Certified correlations of a spin-(½, 1, ½) Heisenberg strip with three sites, one triangle and one hexagon per cell

Each cell n ∈ ℤ has spins aₙ, bₙ and cₙ of lengths ½, 1 and ½ (ħ = 1), and

H = Σₙ [aₙ·bₙ − 0.5 (aₙ·cₙ + bₙ·cₙ) + aₙ·bₙ₊₁ + cₙ·aₙ₊₂].

Bound the mean of O = aₙ·bₙ, averaged over n, in every ground state, and then other correlations.

Bounds, including those on probabilities, are rounded outwards (lower ones down, upper ones up). Widths and probabilities come from the printed bounds.

The spectrum of O runs from −1 to 0.5. A matrix-product state of bond dimension χ = 48 has energy at most U = −1.8451 per cell. A ground state of H is a trial state for H + tΣₙO, so if that operator's energy is at least L(t), then t⟨O⟩ ≥ L(t) − U.

For t = 2, that operator is the sum of the translates of

K = 1.65 a₂·b₂ + 1.35 a₃·b₃ − 0.5 a₂·c₂ + a₂·b₃ − 0.5 b₂·c₂ + c₁·a₃.

The lowest sectors of K begin at −3.221 for total spin 0, −3.491 for 1 and −3.678 for 2. So ⟨O⟩ ≥ (−3.678 + 1.8451)/2 ≥ −0.917.

For t = −2, take

K = −0.1 a₂·b₂ − 0.9 a₃·b₃ − 0.5 a₂·c₂ + a₂·b₃ − 0.5 b₂·c₂ + c₁·a₃.

The lowest sectors of K begin at −1.538 for total spin 0, −2.320 for 1 and −2.190 for 2. So ⟨O⟩ ≤ (−2.320 + 1.8451)/(−2) ≤ 0.238.

Averaged over translations, any state's density matrix on the consecutive sites c₁, a₂, b₂, c₂, a₃, b₃, c₃, a₄, b₄ (written c₁…b₄) has equal marginals on its first and last six spins. Minimizing the energy over all such matrices, at round values of t picked with hindsight from the optimization below, gives:

t | L(t) | ⟨O⟩
−1 | −1.564 | ≤ −0.281
−0.5 | −1.607 | ≤ −0.476
−0.2 | −1.7539 | ≤ −0.456
0.2 | −2.0102 | ≥ −0.826
0.5 | −2.234 | ≥ −0.778
1 | −2.644 | ≥ −0.799

With t optimized for each side, and shown rounded, the interval closes as follows. Each row rests on separate certificates, which are not printed. Widths are fractions of the operator's spectral range.

best cluster tried of each length, by L(0) | L(0) | best t (lower, upper) | ⟨O⟩ | width | time
c₁…b₃ | −2.218 | 2.51, −1.416 | −0.911 to 0.150 | 71% | 0.2 s
b₁…b₃ | −2.157 | 2.5, −0.89 | −0.909 to 0.017 | 62% | 0.2 s
a₁…b₃ | −2.119 | 2.08, −0.873 | −0.900 to 0.015 | 61% | 0.4 s
c₁…b₄ | −1.875 | 0.494, −0.3624 | −0.777 to −0.488 | 19% | 1 s

Without any U, c₁…b₄ allows −1 to 0.5; with U = −1.37499 (χ = 1), −0.999 to 0.187; with U = −1.664 (χ = 2), −0.938 to −0.190; with U = −1.774 (χ = 4), −0.869 to −0.344.

The same method bounds other means. The last two columns, from the density matrix that gives L(0) and from the trial state, are uncertified.

operator | spectral range | proved on c₁…b₄ | width | at L(0) | trial state
aₙ·bₙ | 1.5 | −0.777 to −0.488 | 19% | −0.643 | −0.664
aₙ·cₙ | 1 | −0.221 to −0.044 | 18% | −0.131 | −0.128
aₙ·bₙ₊₁ | 1.5 | −0.816 to −0.557 | 17% | −0.700 | −0.677
bₙ·cₙ | 1.5 | 0.363 to 0.493 | 8.7% | 0.456 | 0.407
cₙ·aₙ₊₂ | 1 | −0.474 to −0.268 | 21% | −0.369 | −0.365
cₙ·aₙ₊₁ | 1 | −0.261 to −0.075 | 19% | −0.167 | −0.175
bₙ·aₙ₊₁ | 1.5 | −0.489 to −0.191 | 20% | −0.345 | −0.337
cₙ·bₙ₊₁ | 1.5 | 0.272 to 0.458 | 12% | 0.399 | 0.404
aₙ·aₙ₊₁ | 1 | 0.104 to 0.231 | 13% | 0.182 | 0.174

These averages over n have consequences, such as the following. The spins aₙ and bₙ add up to ½ with mean probability 65.8 to 85.2%. The term −0.5 aₙ·cₙ has a positive mean energy, at least 0.022. The spins aₙ and bₙ₊₁ are entangled for at least some n, as −0.557 < −0.5, the limit for separable states. The spins bₙ and cₙ add up to ½ with mean probability 0.4 to 9.2%.